Two electrons in an elliptic quantum dot in a magnetic field

Two electrons in a trap with frequencies 1 and 1.8, and a magnetic field of cyclotron frequency 0.5, have the relative Hamiltonian H = p² + ¼[1.0625x² + 3.3025y²] − 0.25L + λ/r on ℝ², in oscillator units, with λ = 2 and L the angular momentum. E₁ ≤ E₂ ≤ … are its singlet levels that are even under inversion.

Bounds, including ρ, are rounded outwards (lower ones down, upper ones up), and the starting bound on E₆ is lowered by a further 0.001. Gaps come from the printed numbers.

At λ = 0 the modes have frequencies ½[√(2.8² + 0.5²) ∓ √(0.8² + 0.5²)], so the levels 0.950447(i + ½) + 1.893845(j + ½), with i + j even, begin with 1.4221 at (0, 0), 3.3230 at (2, 0), 4.2664 at (1, 1), 5.2098 at (0, 2), 5.2239 at (4, 0) and 6.1673 at (3, 1). The tangent 2/r ≥ 3/1.7 − r²/1.7³ takes 0.81417 off each squared trap frequency, leaving modes 0.40904 and 1.64145. So E₁ ≥ 2.789 from 1.76471 + 0.5 × 0.40904 + 0.5 × 1.64145 and E₂ ≥ 3.608 from 1.76471 + 2.5 × 0.40904 + 0.5 × 1.64145.

Trial functions are rᵏ exp(ilθ) exp(−0.35r²), with θ the angle from the x axis and |l| ≤ k ≤ D, where the two lowest powers of l = 0 enter only as 1 + λr to keep ⟨H²⟩ finite. H sends rᵏ to (l² − k²)rᵏ⁻² + λrᵏ⁻¹ + (1.4k + 1.4 − 0.25l)rᵏ + (0.335625 − 0.56 cos²θ)rᵏ⁺², and between l = −2, 0 and 2, cos²θ has diagonal 1/2, 1/2, 1/2 and couplings 1/4 and 1/4.

Levels rise with λ, and if Eₙ₊₁ ≥ ρ, a state with mean η < ρ and variance σ² proves Eₙ ≥ η − σ²/(ρ − η). So start from E₆ ≥ 6.166, and raise λ while the Ritz value of E₅ (D = 28) stays under that.
λ | Ritz values just below η | η − σ²/(ρ − η) | from here on
1.2 | 2.77, 4.14, 5.02, 5.79 | 6.1203 − (3.2×10⁻¹⁴)/(6.166 − 6.1203) | E₅ ≥ 6.12
1.8 | 3.26, 4.52, 5.36 | 6.0616 − (9.1×10⁻¹⁴)/(6.12 − 6.0616) | E₄ ≥ 6.061

At λ = 2, take ρ = 6.061. On the lowest three Ritz vectors, each negative eigenvalue μ of H − ρ against (H − ρ)² gives one of Lehmann's lower bounds ρ + 1/μ, from E₃ down. E₁'s gap is relative to its Coulomb shift 1.98.
D | functions | E₃ | E₂ | E₁ | σ² for E₁ | gap | time
4 | 12 | [5.21, 5.51] | [4.54, 4.70] | [3.3991, 3.4066] | 0.017 | 0.38% | 10 ms
6 | 24 | [5.437, 5.472] | [4.625, 4.646] | [3.40296, 3.40345] | 0.0013 | 0.025% | 10 ms
8 | 40 | [5.4657, 5.4685] | [4.6387, 4.6409] | [3.403251, 3.403280] | 7.6×10⁻⁵ | 0.0015% | 20 ms
12 | 84 | [5.468294, 5.468307] | [4.640427, 4.640439] | [3.403271407, 3.403271486] | 2.1×10⁻⁷ | 4.0×10⁻⁶% | 40 ms
For E₁ alone, ρ = 3.608 would have served too. E₁'s trial state has weights 0.0010, 0.0382, 0.8400, 0.1135, 0.0069, 0.0003 in l = −4, −2, 0, 2, 4, 6, and under 0.0001 in each other l.